Delsarte–Yudin bounds for 17 particles on the sphere S² with the soft-core repulsion 1/(1 + (r/1.5)³)

N = 17 classical particles lie on the unit sphere in ℝ³, and r is the chord between two. The energy E sums 1/(1 + (r/1.5)³) over all 136 pairs, and E₀ is its minimum. Particles may coincide.

Bounds, including those on the energy's second difference in N, are rounded outwards (lower ones down, upper ones up). Gaps and the slack on the trial come from the printed bounds.

Write 1/(1 + (r/1.5)³) as f(t), with t = x·y = 1 − r²/2. The zonal polynomials of S² are P₁ = t, P₂ = (3t² − 1)/2, P₃ = (5t³ − 3t)/2, P₄ = (35t⁴ − 30t² + 3)/8, P₅ = (63t⁵ − 70t³ + 15t)/8, … By the addition theorem, each structure factor S_k = 1 + (2/17) Σ_pairs P_k(t) is a sum of squares. For h = Σ c_k P_k,
E = 144.5 c₀ − 8.5 h(1) + Σ_pairs (f − h) + 8.5 Σ_(k≥1) c_k S_k,
so E₀ ≥ 144.5 c₀ − 8.5 h(1) if h ≤ f and c₁, c₂, … ≥ 0. Numerically f = 0.589 + 0.371 P₁ + 0.0796 P₂ − 0.00945 P₃ − 0.0159 P₄ − 0.00828 P₅ − 0.00324 P₆ + … The negative P₃ term rules out h = f.

Linear programs find h, and interval arithmetic proves h ≤ f. The dual optimum (uncertified) gives a particle w partners at each contact point t, and its first negative S_k shows the least degree worth trying next.
degree | t (w) with w ≥ 0.01 | f(t) | lower bound | next S_k ≤ −0.002 (k ≤ 30) | seconds
1 | −0.063 (16) | 0.521 | 70.91 | S₂ = −6.9 | 0.1
2 | −1 (1), −0.245 (12.1), 1 (2.9) | 0.297, 0.462, 1 | 74.924 | S₅ = −1.1 | 0.05
5 | −0.895 (1), −0.263 (12), 1 (3) | 0.314, 0.457, 1 | 74.937 | – | 0.09

The best of 300 descents puts the particles on 4 sites, to within r = 0.02: 1 site holding 5 and 3 sites holding 4. Pairs of sites lie at t = −0.381 (×3), −0.282 (×3). Its S_k start 0.011, 0.15, 9.4, 4.3, 0.27, 6.7. Its verified energy gives 74.937 ≤ E₀ ≤ 75.076. Random positions average 80.095, so the correlation energy (the amount that the upper bound saves) is 5.019. Relative to the correlation energy, the gap is 83% at degree 1, 3.0% at 2 and 2.8% at 5.

A short certificate is exactly
h = 0.5773 + 0.3516 P₁ + 0.071 P₂,
with h ≤ f proved on 17 subintervals. It has h(1) = 0.9999 against f(1) = 1, so E₀ ≥ 74.920. Its slack on the trial is 0.156. From unrounded values, the S_k supply 80.5% of that, including S₁ (20.5%) and S₂ (60.0%). The table shares out the rest, assigning the trial's pairs to the nearest local minimum of f − h.
t | P₁, P₂ | f | h | pairs | share of slack
−1 | −1, 1 | 0.29670 | 0.29670 | 0 | 0%
−0.246 | −0.246, −0.409 | 0.46177 | 0.46175 | 108 | 17.7%
1 | 1, 1 | 1.00000 | 0.99990 | 28 | 1.8%

The same h gives E₀ ≥ 0.28865N² − 0.49995N for every N.
N | lower | trial's sites × occupancy | upper
15 | 57.447 | 3×4 + 1×3 | 57.583
16 | 65.8952 | 4×4 | 65.9166
17 | 74.920 | 1×5 + 3×4 | 75.076
18 | 84.523 | 2×5 + 2×4 | 84.717
19 | 94.703 | 3×5 + 1×4 | 94.853
With the best bounds for 17, this puts E₀(18) − 2E₀(17) + E₀(16) between 0.26 and 0.76.

Must particles come close? If all pairs have r ≥ r₀, h ≤ f is only needed there, and degree 30 gives E ≥ 74.955 for r₀ = 0.05, E ≥ 75.009 for r₀ = 0.1 and E ≥ 75.213 for r₀ = 0.2. The last exceeds the upper bound, so every ground state has a pair with r < 0.2.